Free energy of a spin-1/2 Heisenberg cluster on a bipyramid over an 8-gon

Quantum spins a, b, c, d, e, f, g, h, i, j of size 1/2 have H = ΣJ S·S′ = a·b + a·c + a·d + a·e + a·f + a·g + a·h + a·i + b·j + c·j + d·j + e·j + f·j + g·j + h·j + i·j − (b·c + b·i + c·d + d·e + e·f + f·g + g·h + h·i). With ħ and Boltzmann's constant 1, bound F = −T ln Z at T = 2.

Bounds are rounded outwards (lower ones down, upper ones up), and the gaps between them come from the printed numbers.

There are 2¹⁰ = 1024 states. With X = S(S + 1) = 3/4, the means mₙ of Hⁿ over them are m₁ = 0, m₂ = ΣJ²XX′/3 = (16×(3/4)² + 8×(3/4)²)/3 = 9/2 and, with 16 triangles, m₃ = (2/3)ΣΠ(JX) − ΣJ³XX′/6 = (2/3)(−16×27/64) − (9/2)/6 = −21/4. Exact integer traces give the next ones as 1029/16, −3525/16, 107385/64, −1123227/128.

Adding angular momenta, a·(b + c + d + e + f + g + h + i) ≥ −5/2, −c·(b + d) ≥ −1/2, −i·(b + h) ≥ −1/2, j·(b + c + d + e + f + g + h + i) ≥ −5/2, −e·(d + f) ≥ −1/2 and −g·(f + h) ≥ −1/2, so H ≥ −7. Likewise a·(b + c + d + e + f + g + h + i) ≤ 2, −c·(b + d) ≤ 1, −i·(b + h) ≤ 1, j·(b + c + d + e + f + g + h + i) ≤ 2, −e·(d + f) ≤ 1 and −g·(f + h) ≤ 1, so H ≤ 8.

Z/1024 is the mean over the spectrum of φ(x) = exp(−(1/2)x), whose derivatives alternate in sign. A Gauss, Radau or Lobatto rule replaces the spectrum by a few weighted nodes with the same first K moments. It fixes none, one or both of those two ends as nodes, and the others are the roots of an orthogonal polynomial. By Hermite's remainder it overestimates Z if it has a node at −7, and otherwise underestimates it.
K = 2: Radau gives (9/107) φ(−7) + (98/107) φ(9/14) ≈ 2.785 + 0.664, so F ≥ −16.340.
   Radau gives (128/137) φ(−9/16) + (9/137) φ(8) ≈ 1.238 + 0.001, so F ≤ −14.291.
K = 3: Lobatto gives (413/7405) φ(−7) + 0.9171 φ(39/206) + (218/8045) φ(8) ≈ 1.847 + 0.834 + 0.0005, so F ≥ −15.836.
   Gauss, from the roots of 6x² + 7x − 27, gives 0.36743 φ((−7 − √697)/12) + 0.63257 φ((−7 + √697)/12) ≈ 1.478 + 0.282, so F ≤ −14.993.
K = 4: Radau, from the roots of 1744x² − 798x − 6027, gives 0.02142 φ(−7) + 0.5090 φ(−1.644) + 0.4696 φ(2.102) ≈ 0.709 + 1.158 + 0.164, so F ≥ −15.281.
   Radau, from the roots of 3304x² + 7092x − 13047, gives 0.27316 φ(−3.3317) + 0.71970 φ(1.1852) + 0.0071371 φ(8) ≈ 1.445 + 0.398 + 0.0001, so F ≤ −15.085.
K = 5: Lobatto, from the roots of 793640x² + 192988x − 2847987, gives 0.01746 φ(−7) + 0.43151 φ(−2.0198) + 0.5487 φ(1.777) + 0.002378 φ(8) ≈ 0.5782 + 1.1846 + 0.2257 + 4×10⁻⁵, so F ≥ −15.238.
   Gauss, from the roots of x³ + 3.207x² − 10.55x − 9.180, gives 0.08422 φ(−4.961) + 0.5769 φ(−0.7416) + 0.3389 φ(2.495) ≈ 1.006 + 0.836 + 0.097, so F ≤ −15.187.
K = 6: Radau, from the roots of x³ + 0.5115x² − 9.317x + 0.1339, gives 0.011142 φ(−7) + 0.18451 φ(−3.3254) + 0.5602 φ(0.01438) + 0.24415 φ(2.800) ≈ 0.3690 + 0.9730 + 0.5562 + 0.0602, so F ≥ −15.208.
   Radau, from the roots of x³ + 4.199044x² − 8.420514x − 13.09880, gives 0.0628011 φ(−5.31914) + 0.527217 φ(−1.10616) + 0.40920 φ(2.2262) + 0.0007810 φ(8) ≈ 0.89744 + 0.91662 + 0.13444 + 0.00001, so F ≤ −15.197.

Twenty traces took 0.8 s. Gaps are relative to −T ln 1024 − F, which is 1.34 at the last row's midpoint.
K | F ≥ | F ≤ | gap
6 | −15.208 | −15.197 | 0.82%
7 | −15.2053 | −15.2035 | 0.13%
8 | −15.20426 | −15.20395 | 0.023%
9 | −15.204210 | −15.204175 | 0.0026%
10 | −15.2041916 | −15.2041862 | 0.00040%
11 | −15.20419082 | −15.20419035 | 3.5×10⁻⁵%
For the lower bound at K = 6, the bond-by-bond floor −14 gives −15.241.

The susceptibility has χT = tr M²e^(−H/T)/Z, with M = ΣSᶻ. The same rules bound that trace, on the spectrum weighted by M², and it is divided by the opposite bound on Z. The mean of M² over all states is ΣX/3 = 5/2, that of M²H is (2/9)ΣJXX′ = 1, and higher powers of H give 49/4, −55/8, 5581/32, −18673/32. With K = 12:
T | F ≥ | F ≤ | χT ≥ | χT ≤
8 | −55.747 | −55.746 | 2.385 | 2.386
4 | −28.345 | −28.344 | 2.301 | 2.302
2 | −15.205 | −15.204 | 2.281 | 2.282
1 | −9.750 | −9.749 | 2.824 | 2.825
1/2 | −8.047 | −8.041 | 3.68 | 3.76